Band bottom of a hexagonal array of antidots with plane group p3

A particle in the infinite continuum has H = −∇²/(4π²) + V. The cell is spanned by two unit vectors 120° apart. With centres in fractional coordinates, V = 1.5 in discs of radius 0.05 centred at (0, 0.2), (0.2, 0) and (0.8, 0.8); V = 1.5 in discs of radius 0.11 centred at (13/30, 1/3), (2/3, 0.1) and (0.9, 17/30); and V = 0 elsewhere. Bound its least energy E₀.

Bounds are rounded outwards (lower ones down, upper ones up), and each term in a sum's upper bound is rounded up. Percentage widths come from the printed numbers.

The discs fill f = 3×π×0.05²/(√3/2) ≈ 0.027207 and 3×π×0.11²/(√3/2) ≈ 0.13168 of the cell. So ⟨V⟩ ≈ 0.23833, its variance is σ² ≈ 0.3007, and 0 ≤ E₀ ≤ 0.2384. Wave vectors are listed in the reciprocal basis, so exp(2πi G·r) is periodic for integers G = (h, j), and |G|² = (4/3)[h² + hj + j²]. The ground state is periodic, and every wave but the constant has kinetic energy t = |G|² ≥ 4/3. Temple's bound is ⟨V⟩ − σ²/(4/3 − ⟨V⟩) ≥ −0.037, no better than min V. Capping all those t at 4/3 lowers H to 4/3 + V minus 4/3 times the projector on the constant. So E is a lower bound if 4/3 + V − E is positive, with harmonic mean at least 4/3. At E = 0.1169 that mean is 1/(0.027207/(4/3 + 1.3831) + 0.13168/(4/3 + 1.3831) + 0.841113/(4/3 − 0.1169)) ≈ 1.33342.

The Fourier coefficients are V(G) = Σ V f F S, where F = 2J₁(x)/x at x = 2π|G| × radius, and S is the mean of exp(−2πi G·r) over the centres. Let w sum |V(G)|² over a set of equivalent G, so that by Parseval the w total σ². Off the constant, H ≥ t, so by the Schur complement any E below 4/3 with Σ w/(t − E) ≤ ⟨V⟩ − E is a lower bound. Try E = 0.1845, with F and w calculated from unrounded values:

G | count | t | x | F | S | w | w/(t − 0.1845) ≤
(1, 0) | 6 | 4/3 | 0.36, 0.80 | 0.984, 0.922 | 0.539, −0.202 + 0.349i | 0.02563 | 0.02231
(1, 1) | 6 | 4 | 0.63, 1.38 | 0.951, 0.779 | −0.064 − 0.438i, −0.256 + 0.594i | 0.04376 | 0.01147
(2, 0) | 6 | 16/3 | 0.73, 1.60 | 0.936, 0.714 | −0.206, 0.159 + 0.276i | 0.0104 | 0.00202
(1, 2) | 6 | 28/3 | 0.96, 2.11 | 0.889, 0.537 | −0.436 − 0.709i, 0.819 − 0.018i | 0.03484 | 0.00381
(2, 1) | 6 | 28/3 | 0.96, 2.11 | 0.889, 0.537 | −0.436 − 0.709i, −0.425 − 0.700i | 0.08226 | 0.00900
(3, 0) | 6 | 12 | 1.09, 2.39 | 0.859, 0.436 | −0.206, 0.127 | 8.35×10⁻⁵ | 0.00001
(2, 2) | 6 | 16 | 1.26, 2.76 | 0.815, 0.305 | −0.436 − 0.709i, −0.348 + 0.274i | 0.00784 | 0.00050
(1, 3) | 6 | 52/3 | 1.31, 2.88 | 0.801, 0.266 | −0.064 − 0.438i, −0.248 + 0.130i | 0.00171 | 0.00010
(3, 1) | 6 | 52/3 | 1.31, 2.88 | 0.801, 0.266 | −0.064 − 0.438i, 0.012 − 0.280i | 0.00507 | 0.00030

The remaining 0.0891, or 30% of σ², has t ≥ 64/3 and adds at most 0.00422. The total, 0.05374, is under ⟨V⟩ − E ≥ 0.05383, so E₀ ≥ 0.1845, which beats 0.1169.

Now keep all waves below t = Λ, and write [g] for a function's matrix in them. Schur's bound subtracts ([V²] − [V]²)/(Λ − E) from [V]. Capping the kinetic energy at Λ replaces [V] by [1/(Λ + V − E)]⁻¹ − Λ + E, since a positive g is at least [1/g]⁻¹. Either way, E is a lower bound if t plus that matrix has no eigenvalue below E.

waves | Λ | Ritz (upper) | Schur | capped | width/(⟨V⟩ − E₀) | time
1 | 4/3 | 0.24 | 0.01 | 0.11 | 323% | 3 ms
7 | 4 | 0.219 | 0.156 | 0.171 | 119% | 4 ms
19 | 28/3 | 0.209 | 0.189 | 0.191 | 45% | 5 ms
73 | 28 | 0.1991 | 0.1965 | 0.1965 | 6.5% | 21 ms
199 | 76 | 0.19825 | 0.19776 | 0.19777 | 1.2% | 0.1 s
595 | 676/3 | 0.19813 | 0.19801 | 0.19801 | 0.30% | 2.4 s

So 0.19801 ≤ E₀ ≤ 0.19813. The table's percentages take ⟨V⟩ − E₀ as 0.0402. From 73 waves on, the width falls about as Λ^−1.5. The Ritz state has kinetic energy 0.034, and 2.6% and 8.3% of its weight in the two sets of discs, which fill 2.7% and 13%.

Second-order perturbation theory has Σw/t ≈ 0.01922 + 0.01094 + 0.00195 + 0.00373 + 0.00881 + 0.00001 + 0.00049 + 0.00010 + 0.00029, plus at most 0.00418. Its energy, in [0.1886, 0.1928], is provably too low.

At other strengths:

V scaled by | ⟨V⟩ | capped, one wave | E₀ from 199 waves
−1 | −0.2383 | −0.6532 | [−0.29358, −0.29283]
0.25 | 0.0596 | 0.0478 | [0.05674, 0.05678]
1 | 0.2383 | 0.1169 | [0.19777, 0.19825]
4 | 0.9533 | 0.1776 | [0.5123, 0.5165]